Handy–Bessis bounds for the potential 3r + 0.1r² + r⁴ (two dimensions, ℓ = 1)

A particle in two dimensions has H = p² + V(r), with V = 3r + 0.1r² + r⁴ and ħ = 2m = 1. Its angular momentum is ℓ = 1. Bound the lowest level of this sector, E₀.

Bounds, including derived ones, are rounded outwards (lower ones down, upper ones up). Widths and widening factors come from the printed numbers.

The reduced radial function u obeys −u″ + Uu = Eu, with U = 0.75r⁻² + 3r + 0.1r² + r⁴, and vanishes at the origin like r^(3/2). The lowest state has no node, so μₜ = ∫rᵗ Gu dr, with G = r^(3/2), are the moments of a positive measure. For a test function Gh, (H − E)Gh = GR with
  R = −h″ − 3r⁻¹h′ + (r⁴ + 0.1r² + 3r − E)h.
At E = E₀, ∫GRu dr = 0. Taking h = rᵗ gives
  μₜ₊₄ + 0.1μₜ₊₂ + 3μₜ₊₁ − Eμₜ − t(t + 2)μₜ₋₂ = 0
With μ₀ = 1, in terms of E, μ₁, μ₋₁, μ₂ and μ₃,
  μ₄ = E − 3μ₁ − 0.1μ₂
  μ₅ = Eμ₁ + 3μ₋₁ − 3μ₂ − 0.1μ₃
  μ₆ = 8 − 0.1E + 0.3μ₁ + 0.01μ₂ + Eμ₂ − 3μ₃
  μ₇ = −3E + 24μ₁ − 0.1Eμ₁ − 0.3μ₋₁ + 0.6μ₂ + 0.01μ₃ + Eμ₃

Their Hankel matrix must be positive, also when weighted by r⁻¹. For instance,
  μ₂μ₄ − μ₃² = Eμ₂ − 3μ₁μ₂ − 0.1μ₂² − μ₃² ≥ 0
  μ₃μ₅ − μ₄² = −E² + 6Eμ₁ + 0.2Eμ₂ − 9μ₁² − 0.6μ₁μ₂ + Eμ₁μ₃ − 0.01μ₂² − 3μ₂μ₃ − 0.1μ₃² + 3μ₃μ₋₁ ≥ 0
Where that fails, some h has R > 0, which the integral above forbids at E₀. At E = 7,
  h = r² − 4r + 4.2
  h′ = 2r − 4
  h″ = 2
  R = r⁶ − 4r⁵ + 4.3r⁴ + 2.6r³ − 18.58r² + 40.6r − 37.4 + 12r⁻¹
R is positive for r > 0, with minimum 0.23 at r ≈ 0.812. As h > 0 too, the local energy E + R/h exceeds E, and E₀ > 7 (Barta).
At E = 9.2,
  h = r⁴ − 5.4r³ + 8.7r² − 1.4r − 4.64
  h′ = 4r³ − 16.2r² + 17.4r − 1.4
  h″ = 12r² − 32.4r + 17.4
  R = r⁸ − 5.4r⁷ + 8.8r⁶ + 1.06r⁵ − 29.17r⁴ + 75.64r³ − 108.704r² + 79.96r − 26.912 + 4.2r⁻¹
R is positive for r > 0, with minimum 0.081 at r ≈ 1.24. Here h changes sign at r ≈ 1.76. Kept only where h < 0, so that hR < 0, the test function is a trial state of energy below E, so E₀ < 9.2.
The table has the best bounds found as more moments are used, each with an exactly checked h. Diagonalization guides the search for E. The interval's width is relative to the first excitation energy in this sector, E₁ − E₀ ≈ 9.10.

moments up to | matrix size | E₀ | width | seconds
r⁴ | 3 | ≥ −0.1 | — | 0.05
r⁶ | 4 | ≥ 7.3 | — | 0.06
r⁸ | 5 | [7.3, 9.0] | 0.19 | 0.08
r¹⁰ | 6 | [8.29, 8.62] | 0.036 | 0.1
r¹² | 7 | [8.361, 8.408] | 0.0052 | 0.1
r¹⁴ | 8 | [8.3875, 8.397] | 0.0010 | 0.2
r¹⁶ | 9 | [8.3899, 8.3915] | 1.8×10⁻⁴ | 0.2
r²⁰ | 11 | [8.390785, 8.390826] | 4.5×10⁻⁶ | 0.3
r²⁴ | 13 | [8.39080527, 8.3908064] | 1.2×10⁻⁷ | 0.3

With moments up to r¹⁰: leaving out the matrix weighted by r⁻¹ widens the interval to [1.5, 10.9], by a factor of 28. Any positive factor may multiply both the measure and the test function, which changes the recursion. With moments up to r¹⁰, and factors scaled to the diagonalized state's size:

factor | E₀ | width
exp(−r) | [8.28, 8.51] | 0.025
exp(−2r) | [8.23, 8.439] | 0.023
exp(−6r) | [8.15, 8.79] | 0.070
exp(−0.4r²) | [8.359, 8.412] | 0.0058
exp(−r²) | [8.3891, 8.403] | 0.0015
exp(−3r²) | [−136.6, 9.6] | 16

With the factor exp(−r²),
  R = −h″ + (4r − 3r⁻¹)h′ + (r⁴ − 3.9r² + 3r + 8 − E)h
  μₜ₊₄ − 3.9μₜ₊₂ + 3μₜ₊₁ + [4(t + 2) − E]μₜ − t(t + 2)μₜ₋₂ = 0
At E = 8.25,
  h = r⁴ − 7r³ + 12r² − 6r + 37
  h′ = 4r³ − 21r² + 24r − 6
  h″ = 12r² − 42r + 24
  R = r⁸ − 7r⁷ + 8.1r⁶ + 24.3r⁵ − 15.05r⁴ − 22.85r³ − 93.3r² + 193.5r − 105.25 + 18r⁻¹
R is positive for r > 0, with minimum 0.51 at r ≈ 1.14. Also h > 0, so E₀ > 8.25.
At E = 8.44,
  h = r⁴ − r³ − 0.3r² − 0.2r − 15.5
  h′ = 4r³ − 3r² − 0.6r − 0.2
  h″ = 12r² − 6r − 0.6
  R = r⁸ − r⁷ − 4.2r⁶ + 6.7r⁵ − 1.77r⁴ − 11.68r³ + 33.582r² − 32.212r + 9.22 + 0.6r⁻¹
R is positive for r > 0, with minimum 0.039 at r ≈ 0.809. Here h changes sign at r ≈ 2.35, so E₀ < 8.44.

moments up to | E₀ with this factor | width | seconds
r⁴ | ≥ 7.99 | — | 0.04
r⁶ | [8.09, 8.89] | 0.088 | 0.06
r⁸ | [8.29, 8.429] | 0.015 | 0.06
r¹⁰ | [8.3891, 8.403] | 0.0015 | 0.09
r¹² | [8.3894, 8.39121] | 2.0×10⁻⁴ | 0.1
r¹⁴ | [8.39070, 8.39088] | 2.0×10⁻⁵ | 0.1
r¹⁶ | [8.390799, 8.390824] | 2.7×10⁻⁶ | 0.2
r²⁰ | [8.39080570, 8.39080603] | 3.6×10⁻⁸ | 0.3

E₀ is concave in the coefficient of r⁴ in V, with slope ⟨r⁴⟩. The same method gives E₀ ≥ 8.2526244 at 0.9 and E₀ ≥ 8.5219214 at 1.1. The chords to E₀ ≤ 8.39080603 at 1 put ⟨r⁴⟩ in [1.311, 1.382], and diagonalization gives 1.345.

Let E* be the lowest level for ℓ = 2. With test functions r^(5/2) exp(−r²) h,
  R = −h″ + (4r − 5r⁻¹)h′ + (r⁴ − 3.9r² + 3r + 12 − E)h
  μₜ₊₄ − 3.9μₜ₊₂ + 3μₜ₊₁ + [4(t + 3) − E]μₜ − t(t + 4)μₜ₋₂ = 0
  μ₄ = −12 + E − 3μ₁ + 3.9μ₂
  μ₅ = −16μ₁ + Eμ₁ + 5μ₋₁ − 3μ₂ + 3.9μ₃
  μ₆ = −34.8 + 3.9E − 11.7μ₁ − 4.79μ₂ + Eμ₂ − 3μ₃
At E = 12.43,
  h = r⁴ − 6r³ + 10r² − 6.8r + 13
  h′ = 4r³ − 18r² + 20r − 6.8
  h″ = 12r² − 36r + 20
  R = r⁸ − 6r⁷ + 6.1r⁶ + 19.6r⁵ − 28.43r⁴ − 12.9r³ − 27.4r² + 140.724r − 125.59 + 34r⁻¹
R is positive for r > 0, with minimum 0.24 at r ≈ 1.40. Also h > 0, so E* > 12.43.
At E = 13,
  h = r² − 2r − 1.4
  h′ = 2r − 2
  h″ = 2
  R = r⁶ − 2r⁵ − 5.3r⁴ + 10.8r³ + 6.46r² − 10.2r − 10.6 + 10r⁻¹
R is positive for r > 0, with minimum 0.16 at r ≈ 1.00. Here h changes sign at r ≈ 2.55, so E* < 13.
Moments up to r²⁰ put E* in [12.54472550, 12.54472594], and E* − E₀ in [4.15391947, 4.15392024].